Bottom of the lowest band, from local energies, in an orthorhombic lattice with space group Pna2₁

A particle in the infinite continuum has H = −∇² + V, where

V = −2 C₁ − 2 C₂ + 1.5 C₃ + 2.5 C₄
C₁ = cos x cos y
C₂ = sin y sin z
C₃ = sin y cos z
C₄ = sin x cos y sin z

The coordinates are the phases bᵢ·r of the cell's reciprocal basis, so ∇² = ∂x² + 1.5∂y² + 2∂z², with energies in units of ħ²b₁²/2m. Reciprocal vectors G = (h, j, l) have integer entries, and |G|² = h² + 1.5j² + 2l². Bound the least energy E₀, which is measured from V's mean.

Bounds are rounded outwards (lower ones down, upper ones up). Percentages come from the printed numbers.

Term by term V ≥ −(2×1 + 2×1 + 1.5×1 + 2.5×1) = −8, and subdividing the cell proves V ≥ v = −3.91. To improve on E₀ ≥ −3.91, write H = (∇ + ∇S)†·(∇ + ∇S) + ε, with S real and periodic. Here ε = V + ∇²S − |∇S|² is the local energy of exp(−S). The first term is nonnegative and annihilates exp(−S), so min ε ≤ E₀ ≤ max ε (Barta).

Build S from C₁, C₂, C₃ and C₄. Each symmetrized wave C below has −∇²C = tC, so its coefficient in ∇Cᵢ·∇Cⱼ is that in CᵢCⱼ times (tᵢ + tⱼ − t)/2.

wave | t | size at most
C₁ | 2.5 | 1
C₂ | 3.5 | 1
C₃ | 3.5 | 1
C₄ | 4.5 | 1
C₅ = cos 2x | 4 | 1
C₆ = sin 2x sin z | 6 | 1
C₇ = cos 2y | 6 | 1
C₈ = sin x sin 2y | 7 | 1
C₉ = cos 2z | 8 | 1
C₁₀ = sin 2z | 8 | 1
C₁₁ = cos x sin 2y sin z | 9 | 1
C₁₂ = cos x sin 2y cos z | 9 | 1
C₁₃ = cos 2x cos 2y | 10 | 1
C₁₄ = sin 2x cos 2y sin z | 12 | 1
C₁₅ = cos 2x cos 2z | 12 | 1
C₁₆ = cos 2y cos 2z | 14 | 1
C₁₇ = cos 2y sin 2z | 14 | 1
C₁₈ = sin x sin 2y cos 2z | 15 | 1
C₁₉ = sin x sin 2y sin 2z | 15 | 1
C₂₀ = cos 2x cos 2y cos 2z | 18 | 1

C₁² = 1/4 + (1/4) C₅ + (1/4) C₇ + (1/4) C₁₃, so |∇C₁|² = 5/8 + (1/8) C₅ − (1/8) C₇ − (5/8) C₁₃
C₁C₂ = (1/2) C₁₁, so ∇C₁·∇C₂ = −(3/4) C₁₁
C₁C₃ = (1/2) C₁₂, so ∇C₁·∇C₃ = −(3/4) C₁₂
C₁C₄ = (1/4) C₆ + (1/4) C₁₄, so ∇C₁·∇C₄ = (1/8) C₆ − (5/8) C₁₄
C₂² = 1/4 − (1/4) C₇ − (1/4) C₉ + (1/4) C₁₆, so |∇C₂|² = 7/8 − (1/8) C₇ + (1/8) C₉ − (7/8) C₁₆
C₂C₃ = (1/4) C₁₀ − (1/4) C₁₇, so ∇C₂·∇C₃ = −(1/8) C₁₀ + (7/8) C₁₇
C₂C₄ = (1/4) C₈ − (1/4) C₁₈, so ∇C₂·∇C₄ = (1/8) C₈ + (7/8) C₁₈
C₃² = 1/4 − (1/4) C₇ + (1/4) C₉ − (1/4) C₁₆, so |∇C₃|² = 7/8 − (1/8) C₇ − (1/8) C₉ + (7/8) C₁₆
C₃C₄ = (1/4) C₁₉, so ∇C₃·∇C₄ = −(7/8) C₁₉
C₄² = 1/8 − (1/8) C₅ + (1/8) C₇ − (1/8) C₉ − (1/8) C₁₃ + (1/8) C₁₅ − (1/8) C₁₆ + (1/8) C₂₀, so |∇C₄|² = 9/16 − (5/16) C₅ + (3/16) C₇ − (1/16) C₉ + (1/16) C₁₃ − (3/16) C₁₅ + (5/16) C₁₆ − (9/16) C₂₀

For S = s₁C₁ + s₂C₂ + s₃C₃ + s₄C₄, ε has mean −0.625 s₁² − 0.875 s₂² − 0.875 s₃² − 0.5625 s₄², and its terms include C₁ times −2 − 2.5 s₁, C₂ times −2 − 3.5 s₂, C₃ times 1.5 − 3.5 s₃ and C₄ times 2.5 − 4.5 s₄.

The coefficients −0.8, −4/7, 3/7 and 5/9 would make ∇²S cancel V. Tuned for a term-by-term estimate, S = −0.17 C₁ − 0.54 C₂ + 0.42 C₃ + 0.55 C₄ gives
ε = −0.59771875 − 1.575 C₁ − 0.11 C₂ + 0.03 C₃ + 0.025 C₄ + 0.09091875 C₅ + 0.023375 C₆ + 0.00539375 C₇ + 0.07425 C₈ + 0.00450625 C₉ − 0.0567 C₁₀ + 0.1377 C₁₁ − 0.1071 C₁₂ − 0.00084375 C₁₃ − 0.116875 C₁₄ + 0.05671875 C₁₅ + 0.00626875 C₁₆ + 0.3969 C₁₇ + 0.51975 C₁₈ + 0.40425 C₁₉ + 0.17015625 C₂₀.
The waves add up to at most 3.9118 in size, so E₀ ≥ −4.510, which is no better than v.

Tuned for the true minimum, S = −0.52 C₁ − 0.42 C₂ + 0.28 C₃ + 0.42 C₄ gives
ε = −0.491175 − 0.7 C₁ − 0.53 C₂ + 0.52 C₃ + 0.61 C₄ + 0.021325 C₅ + 0.0546 C₆ + 0.032575 C₇ + 0.0441 C₈ − 0.001225 C₉ − 0.0294 C₁₀ + 0.3276 C₁₁ − 0.2184 C₁₂ + 0.157975 C₁₃ − 0.273 C₁₄ + 0.033075 C₁₅ + 0.030625 C₁₆ + 0.2058 C₁₇ + 0.3087 C₁₈ + 0.2058 C₁₉ + 0.099225 C₂₀.
At (0, π/2, π), ε ≈ −1.278, and subdivision proves −1.363 ≤ ε ≤ 1.14 everywhere.

Since min ε is concave in S, it can be maximized numerically, and then proved by subdivision. The listed waves join S in order of their terms' sizes in the last ε above. The shortfall is measured from the upper end of −0.8748 ≤ E₀ ≤ −0.8747, which Ritz's method and a Schur complement give in 483 fully symmetric functions (the ground state is positive, so it has that symmetry).

waves in S | rounded coefficients of C₁, C₂, C₃, C₄ | E₀ ≥ | relative shortfall | time
C₁, C₂, C₃ and C₄ | −0.52, −0.42, 0.28, 0.42 | −1.361 | 56% | 0.1 s
+ C₁₁, C₁₈ | −0.50, −0.44, 0.28, 0.45 | −1.317 | 51% | 0.5 s
+ C₁₂, C₁₄, C₁₇ | −0.56, −0.44, 0.32, 0.50 | −1.207 | 38% | 0.4 s
+ C₆, C₈, C₁₃, C₁₉, C₂₀ | −0.61, −0.48, 0.35, 0.48 | −1.044 | 19% | 2.4 s
+ C₅, C₇, C₉, C₁₀, C₁₅, C₁₆ | −0.64, −0.50, 0.36, 0.50 | −1.004 | 15% | 0.6 s
+ 20 more from the previous row's ε | −0.67, −0.51, 0.37, 0.52 | −0.933 | 6.7% | 1.1 s

Add one wave to C₁, C₂, C₃ and C₄ and optimize again, for six of the 16 others. C₁₄ with a rounded coefficient of −0.011 gives E₀ ≥ −1.348 (removing 2.7% of the shortfall) and C₁₈ with 0.0082 gives −1.323 (7.8%). C₁₁, C₁₂, C₁₇ and C₁₉ each remove little or nothing.

Second-order perturbation theory gives −2²×(1/4)/2.5 − 2²×(1/4)/3.5 − 1.5²×(1/4)/3.5 − 2.5²×(1/8)/4.5 ≈ −1.020, which is provably too low, by about 17% of |E₀|.